Closing an energy window from both sides: 5 electrons in 8 orbitals of Be₄⁺ as a straight chain with spacing 2.45 Å

Be₄⁺, as a straight chain with spacing 2.45 Å. It lies along z. We keep 5 electrons in 8 localized ROHF/6-31G orbitals of the doublet, and freeze the other 10. Filled in the mean field: 1 = σ(Be1–Be2), 2 = σ(Be3–Be4). Half filled: 3 = sp(Be1) − sp(Be4). Empty: 4 = px(Be3), 5 = py(Be3), 6 = σ*(Be1–Be2), 7 = σ*(Be3–Be4), 8 = σ*(Be2–Be3–Be4).

H = Σ h_pq E_pq + ½ Σ (pq|rs)(E_pq E_rs − δ_qr E_ps), where E_pq = a_p†a_q + b_p†b_q, and a and b annihilate up and down electrons. Our bounds are for this finite model, defined by these rounded integrals, with h_pq = h_qp, (pq|rs) = (qp|rs) = (rs|pq) and all others zero. Repulsion integrals under 15 were replaced by their mean field. All energies are in millihartree.
h11 = −1251, h22 = −1251, h33 = −1029, h44 = −960, h55 = −960, h66 = −924, h77 = −924, h88 = −848, h12 = 12, h13 = 42, h16 = −72, h23 = −42, h27 = 72, h28 = −18, h36 = −48, h37 = −48, h38 = −3, h67 = 38, h68 = −10, h78 = 71
(11|11) = 363, (11|22) = 98, (11|33) = 189, (11|44) = 130, (11|55) = 130, (11|66) = 312, (11|77) = 107, (11|88) = 159, (22|22) = 363, (22|33) = 189, (22|44) = 261, (22|55) = 261, (22|66) = 107, (22|77) = 312, (22|88) = 276, (33|33) = 199, (33|44) = 168, (33|55) = 168, (33|66) = 201, (33|77) = 201, (33|88) = 184, (44|44) = 379, (44|55) = 337, (44|66) = 129, (44|77) = 213, (44|88) = 325, (55|55) = 379, (55|66) = 129, (55|77) = 213, (55|88) = 325, (66|66) = 321, (66|77) = 116, (66|88) = 153, (77|77) = 321, (77|88) = 231, (88|88) = 356
(13|13) = 31, (16|16) = 45, (23|23) = 31, (24|24) = 19, (25|25) = 19, (27|27) = 45, (28|28) = 38, (36|36) = 57, (37|37) = 57, (38|38) = 31, (45|45) = 21, (48|48) = 16, (58|58) = 16, (68|68) = 15, (78|78) = 19
(11|16) = 54, (11|23) = 22, (11|36) = −31, (11|37) = 53, (11|38) = −45, (11|68) = −33, (11|78) = −21, (22|13) = −22, (22|27) = −54, (22|28) = 18, (22|36) = 53, (22|37) = −31, (22|38) = 62, (22|68) = 30, (22|78) = 49, (44|13) = −26, (44|17) = −16, (44|18) = 15, (44|23) = 42, (44|26) = 25, (44|28) = 52, (44|36) = 44, (44|37) = 28, (44|38) = 23, (44|67) = 29, (44|78) = 28, (55|13) = −26, (55|17) = −16, (55|18) = 15, (55|23) = 42, (55|26) = 25, (55|28) = 52, (55|36) = 44, (55|37) = 28, (55|38) = 23, (55|67) = 29, (55|78) = 28, (66|13) = 26, (66|16) = 32, (66|23) = 19, (66|36) = −61, (66|37) = 48, (66|38) = −37, (66|68) = −16, (66|78) = −16, (77|13) = −19, (77|23) = −26, (77|27) = −32, (77|36) = 48, (77|37) = −61, (77|38) = 49, (77|68) = 23, (77|78) = 32, (88|13) = −29, (88|17) = −17, (88|18) = 18, (88|23) = 36, (88|26) = 22, (88|28) = 49, (88|36) = 45, (88|37) = 24, (88|38) = 19, (88|67) = 28, (88|78) = 28
(13|36) = −35, (23|28) = 28, (23|37) = 35, (27|78) = −15, (28|37) = 20, (36|37) = −23, (36|38) = 19, (37|38) = −23, (38|68) = 17, (38|78) = 19

We want a narrow window on the energy E of the lowest doublet. Is the lower bound or the trial state more at fault? The variational 2-RDM (two-electron reduced density matrix) lower bound, or bootstrap, is a semidefinite program. Its unknowns are the one- and two-body moments (expectation values), and it minimizes ⟨H⟩ under conditions that the true state meets. The moments that it finds, the minimizer, need not be those of any state. They can be taken real, and averaged over spin rotations and the changes of orbitals' signs that leave H unchanged. For an open shell, averaging over rotations makes the program smaller but the bound weaker. We start with the sum rules ⟨N⟩ = 5, ⟨E_pq N⟩ = 5⟨E_pq⟩ and ⟨S²⟩ = ¾, and with ⟨O†O⟩ ≥ 0 for every O that removes two electrons (the P condition), adds two (Q) or moves one (G). At each step we try further conditions, going on to larger ones, up to a limit, if none gains much. We shortlist them by their results, and from that list keep the cheapest that gains at least three quarters as much as the best. We then try some larger trial states, and take the smallest that would gain more than that condition did. As if full CI were out of reach, we allow at most 856 coefficients.

For orbital 1, say, α1 = a1†a1, β1 = b1†b1, α1′ = 1 − α1, n1 = E11, m1 = 2 − n1, q1 = n1 − 1, S1 is its spin, and s1 projects on single occupation. A configuration lists the number of electrons in each orbital. The upper bound comes from a cheap configuration-interaction (CI) trial state, here CI in the configurations 22100000, 12100100, 21100010, 02100200, 20100020, 20100002 and 21000011, at −4241.088. Its main configurations, with their weights rounded down, are 22100000 95.5%, 12100100 1.6%, 21100010 1.5%, 02100200 0.55%, 20100020 0.54%, 21000011 0.11%. We start from the minimizer's likeliest configuration, and add others, now and later, in order of their gains in perturbation theory. Numbers are computed in floating point unless they are called proved. Proved bounds are rounded outwards. Unproved energies and gains can be off by 1 in their last digit, as we round them so that they add up. Working uses the printed numbers, an expectation value given without working uses the unrounded moments, and a 0 may be a small number rounded.

Step 1. P, Q and G give −4251.031, which leaves a gap of 9.943. We show a few of the moments, rounded, in units of 10⁻⁴. We mostly pick ones that differ a lot from the trial state's, or that a test below depends on.
moment | meaning | trial state | minimizer
s3 | orbital 3 singly occupied | 9988 | 9519
m1m2 | holes in σ(Be1–Be2) times holes in σ(Be3–Be4) | 0 | 665
m1n6 | holes in σ(Be1–Be2) times electrons in σ*(Be1–Be2) | 388 | 713
q3n6 | excess electrons in orbital 3 times electrons in σ*(Be1–Be2) | 0 | −78
S1·S2 | spin correlation of σ(Be1–Be2) and σ(Be3–Be4) | 0 | 50
S2·S6 | spin correlation of σ(Be3–Be4) and σ*(Be1–Be2) | 0 | 48
E87 | an electron from σ*(Be3–Be4) to σ*(Be2–Be3–Be4) | 0 | −234
Against the trial state, the minimizer changes the terms of H that move no electrons by +29.44. Among the others, it saves most on moving an electron from σ*(Be3–Be4) to σ*(Be2–Be3–Be4) (−5.44), then two electrons from σ(Be3–Be4) to orbital 3 and σ*(Be2–Be3–Be4) (−3.94), then a pair from σ(Be3–Be4) to σ*(Be3–Be4) (−3.13).

Erdahl's T1 condition is ⟨O†O + OO†⟩ ≥ 0 for any sum O of products of three annihilators. The three-body terms cancel. T2 is like T1, but for products of a creator followed by two annihilators. The negative eigenvalues of the whole T1 matrix, over spin orbitals, add up to −2669 in those units, with most weight on products of the orbitals 136 (11%), 237 (10%), 236 (10%) and 137 (9%). Those of T2 add up to −9862, led by 2†23 (4%), 6†36 (3%), 2†13 (3%) and 1†23 (3%).

To find the numbered tests, we scan thousands of simple inequalities at the minimizer, and pick a few that it breaks, favouring short ones with a large estimated gain.

(1) X = α3 + α6 − α1′ takes integer values, so X(X − 1) ≥ 0.
⟨½X(X − 1)⟩ = ⟨α1′ − α1′α3 − α1′α6 + α3α6⟩ = 267 − 181 − 169 + 66 = −17, which is impossible. The trial state gives 0.

(2) While σ(Be3–Be4) holds one electron, the other orbitals have spin 0 or 1, to make ½ in all. Then S2·S = ½(S² + S2² − (S − S2)²) is ¾ or −¼. So S2·S ≤ ¾ s2.
⟨S2·S⟩ = ⟨¾ s2 + S1·S2 + S2·S3 + S2·S4 + S2·S5 + S2·S6 + S2·S7 + S2·S8⟩ = ¾(131) + 50 + (−63) + 1 + 1 + 48 + 42 + (−16) ≈ 161
⟨¾ s2 − S2·S⟩ = ¾(131) − 161 ≈ −63, which is impossible. The trial state gives 58.

Three sets in braces give the orbitals for each of O's three factors. Doublet or quartet limits O to that spin. We can ask that a few orbitals have a positive reduced density matrix, with only the electron numbers and spins that the other orbitals can complete. Its higher moments are new unknowns, shared with any other condition on those orbitals.
A condition's cost is its number of Lagrange multipliers: one for an equation or inequality, and r(r + 1)/2 for each spin block with r rows, which makes 6304 for P, Q and G. Its least eigenvalue is that of its matrix at the current minimizer, in the moments' units, with a row for each distinct product of operators. Its gain is the rise in the bound when we add it and solve again. A density matrix has a row for each allowed state. Higher moments are chosen to make the least eigenvalue as large as possible, even where kept conditions share them.
To search for good orbitals for a type of condition, we estimate the gains of many choices, solve with up to three of the most promising, and list the best. Other candidates may just take the orbitals of a numbered test. In all we solve with 9 conditions, and list 7.
condition | cost | least eigenvalue | gain
(1) alone | 1 | – | 0.023
(2) for every choice of orbitals | 8 | – | 0.104
(1) for every choice of orbitals | 56 | – | 0.023
density matrices of {2,3,7}, {2,7,8} and {3,6,7} | 312 | −7.9 | 1.261
quartet T2 on {1,2,6,7}†{1,3,6,7}{2,3,6,7} | 820 | −93 | 0.664
density matrix of {2,3,6,7} | 847 | −3.8 | 2.071
T1 on {1,2}{1,3,6,7}{3,6,7,8} | 1039 | −118 | 2.016
We keep the density matrix of {2,3,6,7}, and the gap falls to 7.872.

We can also lower the upper bound. The trial state has 10 coefficients, one for each spin-adapted configuration, and we try some with more.
trial state | coefficients | fall in energy
the same CI with 20200001, 20120000 and 20102000 added | 13 | 1.789
CI with at most one singly occupied orbital | 168 | −9.729
CISD (up to two electrons moved from 22100000) | 208 | 3.203
multireference CISD (up to two electrons moved from 22100000, 12100100 or 21100010) | 499 | 3.569
We move to CISD (up to two electrons moved from 22100000), at −4244.291, and the gap falls to 4.669.

Step 2.
moment | meaning | trial state | minimizer
s3 | orbital 3 singly occupied | 9951 | 9727
m1m2 | holes in σ(Be1–Be2) times holes in σ(Be3–Be4) | 3 | 396
m1n6 | holes in σ(Be1–Be2) times electrons in σ*(Be1–Be2) | 409 | 655
S1·S2 | spin correlation of σ(Be1–Be2) and σ(Be3–Be4) | −1 | 77
E87 | an electron from σ*(Be3–Be4) to σ*(Be2–Be3–Be4) | −91 | −190

The negative eigenvalues of T1 add up to −1338, led by 136 (18%), 138 (7%), 126 (6%) and 167 (6%). Those of T2 add up to −5490, led by 1†13 (6%), 6†36 (4%), 1†16 (3%) and 2†13 (3%).

(3) The spin of σ(Be3–Be4) can couple to σ(Be1–Be2) only while that holds one electron, and S1·S2 is −¾ in a singlet and ¼ in a triplet. So S1·S2 ≤ ¼ s1.
⟨¼ s1 − S1·S2⟩ = ¼(148) − 77 = −40, which is impossible. The trial state gives 47.

(4) X = α3 + β5 + α6 − α1′ takes integer values, so X(X − 1) ≥ 0.
⟨½X(X − 1)⟩ = ⟨α1′ − α1′α3 − α1′β5 − α1′α6 + α3β5 + α3α6 + β5α6⟩ = 231 − 159 − 9 − 155 + 3 + 68 + 6 = −15, which is impossible. The trial state gives 5.9. Mixing in 15/20.9 ≈ 72% of the trial state would repair it, so alone it can close at most that much of the gap.

Braces limit O to some orbitals.
We solve with 9 conditions, and list 7.
condition | cost | least eigenvalue | gain
(4) alone | 1 | – | 0.029
(3) for every choice of orbitals | 56 | – | 0.049
T1 on {1,3,6,8} | 220 | −48 | 0.523
density matrices of {1,2,3}, {1,2,6}, {1,2,8} and {1,3,6} | 416 | −8.1 | 1.058
T1 on {1,2}{1,3,6,7}{3,6,7,8} | 1039 | −61 | 0.939
T1 on {1,3,6}{1,3,6,8}{1,2,3,6,7} | 1264 | −69 | 1.341
T2 on {1,2,6}†{1,3,8}{2,3,6} | 1626 | −67 | 0.386
We keep the density matrices of {1,2,3}, {1,2,6}, {1,2,8} and {1,3,6}, and the gap falls to 3.611.

trial state | coefficients | fall in energy
the same CI with 10100120, 01100210 and 00100220 added | 213 | 0.236
multireference CISD (up to two electrons moved from 22100000 or 12100100) | 384 | 0.307
CISDT (up to three electrons moved from 22100000) | 608 | 0.375
CI with at most three singly occupied orbitals | 728 | 0.328
The condition gained more, so the trial state stays.

Step 3.
moment | meaning | trial state | minimizer
q3 | excess electrons in orbital 3 | −8 | −122
s3 | orbital 3 singly occupied | 9951 | 9775
m1m2 | holes in σ(Be1–Be2) times holes in σ(Be3–Be4) | 3 | 283
E76 | an electron from σ*(Be1–Be2) to σ*(Be3–Be4) | −69 | −167
E87 | an electron from σ*(Be3–Be4) to σ*(Be2–Be3–Be4) | −91 | −197
Against the trial state, the minimizer changes the terms of H that move no electrons by +14.90. Among the others, it saves most on moving an electron from σ*(Be3–Be4) to σ*(Be2–Be3–Be4) (−2.99), then an electron from σ*(Be1–Be2) to σ*(Be3–Be4) (−1.62), then a pair from σ(Be3–Be4) to σ*(Be2–Be3–Be4) (−1.33).

The negative eigenvalues of T1 add up to −774, led by 136 (15%), 138 (10%), 237 (7%) and 238 (7%). Those of T2 add up to −2575, led by 2†23 (4%), 1†13 (3%), 6†36 (3%) and 2†13 (3%).

We solve with 8 conditions, and list 5.
condition | cost | least eigenvalue | gain
quartet T2 on {1,2,6,7,8}†{2,7,8}{3,7,8} | 465 | −18 | 0.138
density matrix of {2,3,7,8} | 847 | −1.1 | 1.241
T1 on {1,3,6}{1,3,6,8}{1,2,3,6,7} | 1264 | −57 | 0.704
density matrices of {1,3,6,8} and {2,3,7,8} | 1694 | −1.2 | 1.722
T1 on {2,3,8}{1,2,3,6,8}{1,3,6,7,8} | 1960 | −62 | 0.651
We keep the density matrices of {1,3,6,8} and {2,3,7,8}, and the gap falls to 1.889.

trial state | coefficients | fall in energy
the same CI with 10100120, 01100210 and 00100220 added | 213 | 0.236
the same CI with 10100120, 01100210, 00100220, 10100102, 10200101, 20000021, 11000111 and 00100202 added | 224 | 0.327
multireference CISD (up to two electrons moved from 22100000, 12100100 or 21100010) | 499 | 0.366
CISDT (up to three electrons moved from 22100000) | 608 | 0.375
The condition gained more, so the trial state stays.

Step 4.
moment | meaning | trial state | minimizer
q3 | excess electrons in orbital 3 | −8 | −63
s3 | orbital 3 singly occupied | 9951 | 9865
m1m2 | holes in σ(Be1–Be2) times holes in σ(Be3–Be4) | 3 | 154
E76 | an electron from σ*(Be1–Be2) to σ*(Be3–Be4) | −69 | −132
E87 | an electron from σ*(Be3–Be4) to σ*(Be2–Be3–Be4) | −91 | −132

The negative eigenvalues of T1 add up to −248, led by 136 (16%), 167 (8%), 237 (7%) and 137 (7%). Those of T2 add up to −797, led by 2†23 (4%), 1†13 (3%), 2†16 (3%) and 6†36 (3%).

We solve with 8 conditions, and list 5.
condition | cost | least eigenvalue | gain
T1 on {1,6}{3,6}{2,3,6,7,8} | 433 | −13 | 0.120
T2 on {2,3,7}†{1,6}{1,2,3} | 681 | −7.0 | 0.018
quartet T2 on {2,6,7,8}†{2,6,7,8}{3,6,7,8} | 820 | −1.6 | 0.006
density matrix of {2,3,7,8} | 847 | 0 | 0.000
density matrix of {1,2,3,6} | 847 | −0.43 | 0.438
The last addition has cut the gain of the density matrix of {2,3,7,8} from 1.241 to 0.000. We keep the density matrix of {1,2,3,6}, and the gap falls to 1.451.

trial state | coefficients | fall in energy
the same CI with 10100120, 01100210 and 00100220 added | 213 | 0.236
multireference CISD (up to two electrons moved from 22100000 or 12100100) | 384 | 0.307
multireference CISD (up to two electrons moved from 22100000, 12100100 or 21100010) | 499 | 0.366
CISDT (up to three electrons moved from 22100000) | 608 | 0.375
The condition gained more, so the trial state stays.

Step 5.
moment | meaning | trial state | minimizer
m1 | holes in σ(Be1–Be2) | 299 | 364
q3 | excess electrons in orbital 3 | −8 | −42
s3 | orbital 3 singly occupied | 9951 | 9904
E61 | an electron from σ(Be1–Be2) to σ*(Be1–Be2) | −192 | −232
E87 | an electron from σ*(Be3–Be4) to σ*(Be2–Be3–Be4) | −91 | −120
Against the trial state, the minimizer changes the terms of H that move no electrons by +5.55. Among the others, it saves most on moving an electron from σ(Be1–Be2) to σ*(Be1–Be2) (−0.85), then an electron from σ*(Be3–Be4) to σ*(Be2–Be3–Be4) (−0.71), then an electron from σ*(Be1–Be2) to σ*(Be3–Be4) (−0.69).

The negative eigenvalues of T1 add up to −84, led by 136 (17%), 167 (11%), 237 (9%) and 227 (8%). Those of T2 add up to −348, led by 2†23 (4%), 3†27 (3%), 3†16 (3%) and 4†24 (2%).

T2′ extends T2 by letting each of its two squares add its own single annihilators, on any of the same orbitals, to O.
We solve with 14 conditions, and list 9.
condition | cost | least eigenvalue | gain
density matrices of {1,2,4}, {1,2,5}, {1,4,7} and {1,5,7} | 416 | −0.19 | 0.025
T1 on {1,6}{3,6}{2,3,6,7,8} | 433 | −8.4 | 0.074
density matrix of {2,3,4,5} | 847 | −0.10 | 0.104
T1 on {1,2,3,6,7,8} | 2695 | −15 | 0.163
T2′ on {2,3,4,5} | 2928 | −1.6 | 0.007
T1 on {1,2,3,4,6,7,8} | 6958 | −16 | 0.172
T2 on {2,3,7,8}†{1,3,7,8}{2,6,7,8} | 7706 | −2.3 | 0.005
all of T1 | 15792 | −16 | 0.313
T2 on {2,3,4,5,7,8}†{2,4,5,7}{2,3,4,5,7,8} | 22098 | −6.2 | 0.059
We keep all of T1, and the gap falls to 1.138.

trial state | coefficients | fall in energy
the same CI with 10100120, 01100210 and 00100220 added | 213 | 0.236
multireference CISD (up to two electrons moved from 22100000 or 12100100) | 384 | 0.307
multireference CISD (up to two electrons moved from 22100000, 12100100 or 21100010) | 499 | 0.366
CISDT (up to three electrons moved from 22100000) | 608 | 0.375
We move to multireference CISD (up to two electrons moved from 22100000, 12100100 or 21100010), at −4244.657, and the gap falls to 0.772.

We stop here, at our limit of five steps.

These five additions cost 19596. Leaving out each addition in turn would lose 0.227, 0.000, 0.688, 0.240 and 0.313. So the density matrices of {1,2,3}, {1,2,6}, {1,2,8} and {1,3,6} could now be dropped. For comparison, with the last trial state, P, Q and G would leave 2.656 with all of T1 at a cost of 15792, or 0.411 with all of T2′ at a cost of 164856.

For the member of the multiplet with Sz = S, which S₊ annihilates, instead of the average over rotations, P, Q and G alone would cost 18200 and leave an energy gap of 2.675.

For the conditions that we kept, the Lagrange multipliers write H as a constant plus terms with nonnegative expectation values (a sum-of-squares certificate, too long to print). Rounding them and the trial state, checking in exact arithmetic and rounding the result outwards proves −4245.430 ≤ E ≤ −4244.656.
Evaluating the certificate in the trial state shows where the remaining gap is, rounded so as to add up: 0.111 in P, 0.005 in Q, 0.112 in G, 0.056 in the density matrix of {2,3,6,7}, 0.150 in the density matrices of {1,3,6,8} and {2,3,7,8}, 0.120 in the density matrix of {1,2,3,6} and 0.218 in all of T1. The other condition has under 0.001. Full CI, which is affordable here, gives −4244.771, so 0.114 of the gap is the trial state's own error.